Covering a molecule with small reduced density matrices: 8 electrons in 8 orbitals of the molecule B=C=O

The molecule CHBO (SMILES B=C=O). It lies along z. Bond lengths in Å: B–C 1.39. We keep 8 electrons in 8 localized RHF/def2-SVP orbitals, and freeze the other 12. Filled in the mean field: 1 = σ(B–C), 2 = sp(O), 3 = px(O), 4 = πx(B–C). Empty: 5 = py(B), 6 = πx*(B–C), 7 = σ*(B–C), 8 = outer sp(O). Outer orbitals lie beyond the valence shells.

H = Σ h_pq E_pq + ½ Σ (pq|rs)(E_pq E_rs − δ_qr E_ps), where E_pq = a_p†a_q + b_p†b_q, and a and b annihilate up and down electrons. Our bounds are for this finite model, defined by these rounded integrals, with h_pq = h_qp, (pq|rs) = (qp|rs) = (rs|pq) and all others zero. Repulsion integrals under 8 were replaced by their mean field. All energies are in millihartree.
h11 = −3606, h22 = −4025, h33 = −3743, h44 = −2748, h55 = −2205, h66 = −2681, h77 = −2278, h88 = −2120, h12 = 35, h17 = 295, h18 = −19, h27 = 82, h28 = 564, h34 = −207, h36 = −246, h46 = 452, h78 = −23
(11|11) = 698, (11|22) = 256, (11|33) = 303, (11|44) = 491, (11|55) = 422, (11|66) = 474, (11|77) = 628, (11|88) = 244, (22|22) = 886, (22|33) = 692, (22|44) = 237, (22|55) = 182, (22|66) = 323, (22|77) = 250, (22|88) = 706, (33|33) = 724, (33|44) = 282, (33|55) = 210, (33|66) = 369, (33|77) = 295, (33|88) = 569, (44|44) = 430, (44|55) = 372, (44|66) = 422, (44|77) = 471, (44|88) = 225, (55|55) = 490, (55|66) = 358, (55|77) = 437, (55|88) = 175, (66|66) = 453, (66|77) = 471, (66|88) = 290, (77|77) = 613, (77|88) = 238, (88|88) = 612
(14|14) = 74, (15|15) = 29, (16|16) = 28, (17|17) = 124, (23|23) = 91, (26|26) = 19, (28|28) = 154, (34|34) = 12, (36|36) = 65, (38|38) = 28, (45|45) = 14, (46|46) = 113, (47|47) = 33, (56|56) = 11, (57|57) = 40, (67|67) = 39
(11|17) = −76, (11|18) = 19, (11|28) = −12, (11|34) = 12, (11|36) = −51, (11|46) = −63, (11|78) = −41, (22|17) = −38, (22|27) = −32, (22|28) = −224, (22|34) = 14, (22|36) = 154, (22|46) = −72, (22|78) = 32, (33|17) = −47, (33|27) = −25, (33|28) = −157, (33|34) = 27, (33|36) = 135, (33|46) = −87, (33|78) = 19, (44|17) = −25, (44|28) = −11, (44|36) = −45, (44|46) = −27, (44|78) = −24, (55|17) = 57, (55|34) = −19, (55|36) = −43, (55|46) = 61, (55|78) = −22, (66|17) = −51, (66|28) = −38, (66|34) = 17, (66|36) = −24, (66|46) = −56, (66|78) = −20, (77|17) = −57, (77|18) = 16, (77|28) = −12, (77|34) = 8, (77|36) = −52, (77|46) = −39, (77|78) = −40, (88|17) = −34, (88|27) = −22, (88|28) = −148, (88|34) = 14, (88|36) = 114, (88|46) = −62, (88|78) = 26
(14|16) = −19, (14|26) = 8, (14|37) = −11, (14|67) = 49, (15|57) = 32, (16|47) = 24, (16|67) = −13, (17|18) = −12, (17|34) = −25, (17|46) = 90, (17|78) = 9, (23|26) = 38, (23|38) = −21, (23|68) = −13, (26|38) = −10, (27|28) = 15, (27|36) = −9, (28|36) = −57, (28|46) = 8, (28|78) = −9, (34|46) = −34, (36|78) = 14, (37|67) = −8, (38|68) = 11, (45|56) = 11

We want to raise a lower bound on the energy E of the lowest singlet by treating small clusters of orbitals exactly. Which clusters should they be, and how much does it matter that they agree where they overlap? The variational 2-RDM (two-electron reduced density matrix) lower bound, or bootstrap, is a semidefinite program. Its unknowns are the one- and two-body moments (expectation values), and it minimizes ⟨H⟩ under conditions that the true state meets. The moments that it finds, the minimizer, need not be those of any state. They can be taken real, and averaged over spin rotations and the changes of orbitals' signs that leave H unchanged. We start with the sum rules ⟨N⟩ = 8, ⟨E_pq N⟩ = 8⟨E_pq⟩ and ⟨S²⟩ = 0, and with ⟨O†O⟩ ≥ 0 for every O that removes two electrons (the P condition), adds two (Q) or moves one (G). At each step we try several further conditions, and keep the cheapest that gains at least two thirds as much as the best.

For orbital 1, say, n1 = E11, m1 = 2 − n1, S1 is its spin, and z1, s1 and d1 project on zero, single and double occupation. A configuration lists the number of electrons in each orbital. The upper bound comes from a trial state, here the lowest singlet eigenvector, at −16868.561. Its main configurations, with their weights rounded down, are 22220000 96.2%, 22200200 1.9%, 12210110 0.64%, 20220002 0.22%, 02220020 0.19%, 22020200 0.19%. Numbers are computed in floating point unless they are called proved. Proved bounds are rounded outwards. Unproved energies and gains can be off by 1 in their last digit, as we round them so that they add up. Working uses the printed numbers, an expectation value given without working uses the unrounded moments, and a 0 may be a small number rounded.

Step 1. P, Q and G give −16874.033, which leaves a gap of 5.472. We show a few of the moments, rounded, in units of 10⁻⁴. We mostly pick ones that differ a lot from the trial state's, or that a test below depends on.
moment | meaning | trial state | minimizer
n5 | electrons in py(B) | 18 | 95
z1 | σ(B–C) empty | 26 | 44
m2n8 | holes in sp(O) times electrons in outer sp(O) | 117 | 135
m3n8 | holes in px(O) times electrons in outer sp(O) | 24 | 72
m4n5 | holes in πx(B–C) times electrons in py(B) | 25 | 157
S1·S6 | spin correlation of σ(B–C) and πx*(B–C) | 16 | 29
E61E74 | electrons from σ(B–C) to πx*(B–C) and from πx(B–C) to σ*(B–C) | 89 | −54
Against the trial state, the minimizer changes the terms of H that move no electrons by +7.05. Among the others, it saves most on moving two electrons from σ(B–C) and πx(B–C) to πx*(B–C) and σ*(B–C) (−2.36), then a pair from px(O) to πx*(B–C) (−1.86), then a pair from σ(B–C) to py(B) (−1.27).
With K = n5 + n6 + n7 + n8 electrons excited, ⟨K(K − 1)⟩/⟨K⟩ would be 1 for double excitations alone. It is 1.03 in the trial state and 1.73 in the minimizer, whose excitations come in larger bunches.

Erdahl's T1 condition is ⟨O†O + OO†⟩ ≥ 0 for any sum O of products of three annihilators. The three-body terms cancel. T2 is like T1, but for products of a creator followed by two annihilators. The negative eigenvalues of the whole T1 matrix, over spin orbitals, add up to −1000 in those units, with most weight on products of the orbitals 238 (8%), 167 (8%), 147 (6%) and 145 (5%). Those of T2 add up to −4800, led by 6†45 (3%), 4†17 (2%), 4†28 (2%) and 1†16 (2%).

To find the numbered tests, we scan thousands of simple inequalities at the minimizer, and pick a few that it breaks, favouring short ones with a large estimated gain.

(1) The spin of πx*(B–C) can couple to σ(B–C) only while that holds one electron, and S1·S6 is −¾ in a singlet and ¼ in a triplet. So S1·S6 ≤ ¼ s1.
⟨¼ s1 − S1·S6⟩ = ¼(48) − 29 = −17, which is impossible. The trial state gives 0.5.

(2) An odd number of electrons in sp(O), px(O) and outer sp(O) leaves a net spin. With Y = m2 + m3 − n8 − 1 and T = S2 − S3 + S8, Y + 2Tz is odd, so its square is at least 1, and averaging over rotations gives 3Y² + 4T² ≥ 3.
⟨Y²⟩ = ⟨1 − m2 − m3 + 3 n8 + 2 z2 + 2 z3 + 2 d8 + 2 m2m3 − 2 m2n8 − 2 m3n8⟩ = 10000 − 90 − 119 + 3(77) + 2(31) + 2(40) + 2(31) + 2(32) − 2(135) − 2(72) = 9876
⟨T²⟩ = ⟨¾ s2 + ¾ s3 + ¾ s8 − 2 S2·S3 + 2 S2·S8 − 2 S3·S8⟩ = ¾(27) + ¾(39) + ¾(15) − 2(−10) + 2(−14) − 2(9) ≈ 35
⟨3Y² + 4T² − 3⟩ = 3(9876) + 4(35) − 30000 = −232, which is impossible. The trial state gives 21.

We can ask that a few orbitals have a positive reduced density matrix, with only the electron numbers and spins that the other orbitals can complete. Its higher moments are new unknowns, shared with any other condition on those orbitals.
A condition's cost is its number of Lagrange multipliers: one for an equation or inequality, and r(r + 1)/2 for each spin block with r rows, which makes 6304 for P, Q and G. Its least eigenvalue is that of its matrix at the current minimizer, in the moments' units, with a row for each distinct product of operators. Its gain is the rise in the bound when we add it and solve again. A density matrix has a row for each allowed state. Higher moments are chosen to make the least eigenvalue as large as possible, even where kept conditions share them.
We rank the small sets of orbitals by an estimate of their gain, and try the leading ones and a few others. Once we have kept two sets of four orbitals, we rank only sets of three, and try a set of four only if a test points to it or it was a runner-up in the last step.
condition | cost | least eigenvalue | gain
density matrix of {1,6} | 15 | −8.7 | 0.270
density matrix of {1,4,7} | 105 | −0.95 | 1.179
density matrix of {1,6,7} | 105 | −2.2 | 0.814
density matrix of {2,3,8} | 105 | −0.91 | 0.857
density matrix of {4,5,6} | 105 | −0.79 | 0.053
density matrix of {1,3,4,7} | 945 | −0.33 | 1.348
density matrix of {1,4,6,7} | 945 | −0.56 | 2.044
We keep the density matrix of {1,4,6,7}, and the gap falls to 3.428.

T2′ extends T2 by letting each of its two squares add its own single annihilators, on any of the same orbitals, to O. Braces limit O to some orbitals. Doublet or quartet limits O to that spin. An independent density matrix keeps its higher moments to itself, which matters only if it has two or more orbitals in common with another. Occupation probabilities are only the diagonal of a density matrix: each pattern of up and down electrons on the orbitals gets a nonnegative probability. Three-positivity is ⟨O†O⟩ ≥ 0 for every O with terms of degree one and three, with the three-body moments as new unknowns.
How much of that density matrix was needed? Each of these follows from it, and is tried in its place.
condition | cost | least eigenvalue | gain | part of its gain
occupation probabilities of {1,4,6,7} | 136 | −0.06 | 0.041 | 2%
T1 on {1,4,6,7} | 220 | −17 | 0.713 | 35%
quartet T2 on {1,4,6,7} | 300 | −15 | 1.408 | 69%
density matrices of {1,4,6}, {1,4,7}, {1,6,7} and {4,6,7} | 420 | −2.2 | 1.302 | 64%
independent density matrices of {1,4,6}, {1,4,7}, {1,6,7} and {4,6,7} | 420 | – | 1.299 | 64%
T2′ on {1,4,6,7} | 2928 | −33 | 1.796 | 88%
T1 on {1,4,6,7} plus T2′ on {1,4,6,7} | 3148 | – | 1.823 | 89%
three-positivity on {1,4,6,7} | 5732 | −28 | 2.008 | 98%

Step 2.
moment | meaning | trial state | minimizer
d8 | outer sp(O) doubly occupied | 25 | 31
n5 | electrons in py(B) | 18 | 85
m2m4 | holes in sp(O) times holes in πx(B–C) | 4 | 111
m3n8 | holes in px(O) times electrons in outer sp(O) | 24 | 69
E63² | a pair from px(O) to πx*(B–C) | −864 | −1035
⟨K(K − 1)⟩/⟨K⟩ is 1.62, against 1.03 in the trial state.

(3) An odd number of electrons in sp(O), px(O) and outer sp(O) leaves a net spin. With Y = m2 + m3 − n8 − 1 and T = S2 + S3 + S8, Y + 2Tz is odd, so 3Y² + 4T² ≥ 3.
⟨Y²⟩ = ⟨1 − m2 − m3 + 3 n8 + 2 z2 + 2 z3 + 2 d8 + 2 m2m3 − 2 m2n8 − 2 m3n8⟩ = 10000 − 91 − 110 + 3(77) + 2(31) + 2(33) + 2(31) + 2(34) − 2(135) − 2(69) = 9880
⟨T²⟩ = ⟨¾ s2 + ¾ s3 + ¾ s8 + 2 S2·S3 + 2 S2·S8 + 2 S3·S8⟩ = ¾(30) + ¾(43) + ¾(16) + 2(−10) + 2(−14) + 2(9) ≈ 37
⟨3Y² + 4T² − 3⟩ = 3(9880) + 4(37) − 30000 = −212, which is impossible. The trial state gives 8.5.

(4) W = S2·S8 − S3·S8 vanishes unless outer sp(O) has an unpaired electron. If only orbital 2 has one too, W ≥ −¾, and if only 3 has, W ≥ −¼. If both have, W is 0 in the quartet and ±½√3 in the doublets. So, rounding down, W ≥ −⅞ s8.
⟨⅞ s8 + S2·S8 − S3·S8⟩ = ⅞(16) + (−14) − 9 = −9, which is impossible. The trial state gives 1.3.

condition | cost | least eigenvalue | gain if independent | gain
density matrix of {1,5,6} | 105 | −0.44 | 0.035 | 0.036
density matrix of {2,3,8} | 105 | −0.82 | – | 0.730
density matrix of {2,4,8} | 105 | −0.90 | – | 0.205
density matrix of {3,5,8} | 105 | −0.65 | – | 0.057
density matrix of {2,3,4,8} | 945 | −0.35 | – | 1.003
density matrix of {2,3,6,8} | 945 | −0.26 | – | 1.350
We keep the density matrix of {2,3,6,8}, and the gap falls to 2.078.

Step 3. The unit is now 10⁻⁵.
moment | meaning | trial state | minimizer
n5 | electrons in py(B) | 184 | 816
m2m4 | holes in sp(O) times holes in πx(B–C) | 41 | 623
m2n8 | holes in sp(O) times electrons in outer sp(O) | 1167 | 1255
n5n6 | electrons in py(B) times electrons in πx*(B–C) | 7 | 890
E71E64 | electrons from σ(B–C) to σ*(B–C) and from πx(B–C) to πx*(B–C) | −14288 | −15021
⟨K(K − 1)⟩/⟨K⟩ is 1.44, against 1.03 in the trial state.

The negative eigenvalues of T1 add up to −5686, led by 367 (7%), 145 (7%), 346 (6%) and 368 (5%). Those of T2 add up to −24844, led by 6†45 (3%), 6†35 (2%), 6†46 (2%) and 4†36 (2%).

(5) An odd number of electrons in sp(O), πx(B–C) and outer sp(O) leaves a net spin. With Y = m2 − m4 − n8 + 1 and T = S2 − S4 + S8, Y + 2Tz is odd, so 3Y² + 4T² ≥ 3.
⟨Y²⟩ = ⟨1 + 3 m2 − m4 − n8 + 2 z2 + 2 z4 + 2 d8 − 2 m2m4 − 2 m2n8 + 2 m4n8⟩ = 100000 + 3(796) − 5267 − 780 + 2(267) + 2(2186) + 2(267) − 2(623) − 2(1255) + 2(377) = 98779
⟨T²⟩ = ⟨¾ s2 + ¾ s4 + ¾ s8 − 2 S2·S4 + 2 S2·S8 − 2 S4·S8⟩ = ¾(262) + ¾(895) + ¾(247) − 2(14) + 2(−168) − 2(19) = 651
⟨3Y² + 4T² − 3⟩ = 3(98779) + 4(651) − 300000 = −1059, which is impossible. The trial state gives 370.

condition | cost | least eigenvalue | gain if independent | gain
density matrix of {1,5,7} | 105 | −6.1 | 0.037 | 0.039
density matrix of {1,7,8} | 105 | −3.8 | 0.017 | 0.212
density matrix of {2,4,8} | 105 | −4.2 | 0.060 | 0.063
density matrix of {2,7,8} | 105 | −2.3 | 0.038 | 0.130
density matrix of {2,3,4,8} | 945 | −1.4 | 0.085 | 0.088
The last addition has cut the gain of the density matrix of {2,3,4,8} from 1.003 to 0.088. We keep the density matrix of {1,7,8}, and the gap falls to 1.866.

Step 4. The unit is now 10⁻⁴.
moment | meaning | trial state | minimizer
n5 | electrons in py(B) | 18 | 79
m2m4 | holes in sp(O) times holes in πx(B–C) | 4 | 59
m2n8 | holes in sp(O) times electrons in outer sp(O) | 117 | 124
n5n6 | electrons in py(B) times electrons in πx*(B–C) | 1 | 85
E71E64 | electrons from σ(B–C) to σ*(B–C) and from πx(B–C) to πx*(B–C) | −1429 | −1499
Against the trial state, the minimizer changes the terms of H that move no electrons by +4.46. Among the others, it saves most on moving two electrons from σ(B–C) and πx(B–C) to πx*(B–C) and σ*(B–C) (−1.16), then an electron from πx(B–C) to πx*(B–C) (−0.87), then two electrons from sp(O) and px(O) to πx*(B–C) and outer sp(O) (−0.63).
⟨K(K − 1)⟩/⟨K⟩ is 1.42, against 1.03 in the trial state.

(6) This tests the spins and occupations of sp(O), πx(B–C) and outer sp(O) with the T2 operators u = E42a8, v = E48a2 and w = E24a8, writing (u,v) for ⟨u†v + vu†⟩.
(u,u) = ⟨m2 − ½ m2m4 − ½ m2n8 + ½ m4n8 − 2 S2·S4⟩ = 78 − ½(59) − ½(124) + ½(41) − 2(1) = 5
(v,v) = ⟨m2 − ½ m2m4 − ½ m2n8 + ½ m4n8 − 2 S4·S8⟩ = 78 − ½(59) − ½(124) + ½(41) − 2(2) = 3
(w,w) = ⟨m4 − ½ m2m4 + ½ m2n8 − ½ m4n8 − 2 S2·S4⟩ = 525 − ½(59) + ½(124) − ½(41) − 2(1) = 535
(u,v) = ⟨−½ m2 + ¼ m2m4 + ¼ m2n8 − ¼ m4n8 + S2·S4 − S2·S8 + S4·S8⟩ = −½(78) + ¼(59) + ¼(124) − ¼(41) + 1 − (−17) + 2 = 16.5
(u,w) = ⟨E42²⟩ = 31
(v,w) = ⟨−½ E42²⟩ = −½(31) = −15.5
For O = 9u − 9v − w, (O,O) = 81(5) + 81(3) + 535 − 162(16.5) − 18(31) + 18(−15.5) = −2327, which is impossible. The trial state gives 781.

condition | cost | least eigenvalue | gain if independent | gain
density matrix of {1,5,7} | 105 | −0.53 | 0.045 | 0.054
density matrix of {2,4,8} | 105 | −0.35 | 0.038 | 0.041
density matrix of {2,7,8} | 105 | −0.22 | 0.031 | 0.131
density matrix of {3,5,6} | 105 | −0.68 | 0.055 | 0.058
density matrix of {5,6,7} | 105 | −0.16 | 0.003 | 0.004
We keep the density matrix of {2,7,8}, and the gap falls to 1.735.

In one more step we solve with 6 conditions, but the one that we would keep narrows the gap by only 3%. We stop without it.

These four additions cost 2100. Leaving out each addition in turn would lose 2.103, 1.336, 0.213 and 0.131. For comparison, P, Q and G would leave 1.429 with all of T1 at a cost of 15792, or 0.071 with all of T2′ at a cost of 164856.

For the conditions that we kept, the Lagrange multipliers write H as a constant plus terms with nonnegative expectation values (a sum-of-squares certificate, too long to print). Rounding them and the trial state, checking in exact arithmetic and rounding the result outwards proves −16870.296 ≤ E ≤ −16868.560.
Evaluating the certificate in the trial state shows where the remaining gap is, rounded so as to add up: 0.270 in P, 0.248 in Q, 0.859 in G, 0.173 in the density matrix of {1,4,6,7}, 0.091 in the density matrix of {2,3,6,8}, 0.060 in the density matrix of {1,7,8} and 0.034 in the density matrix of {2,7,8}.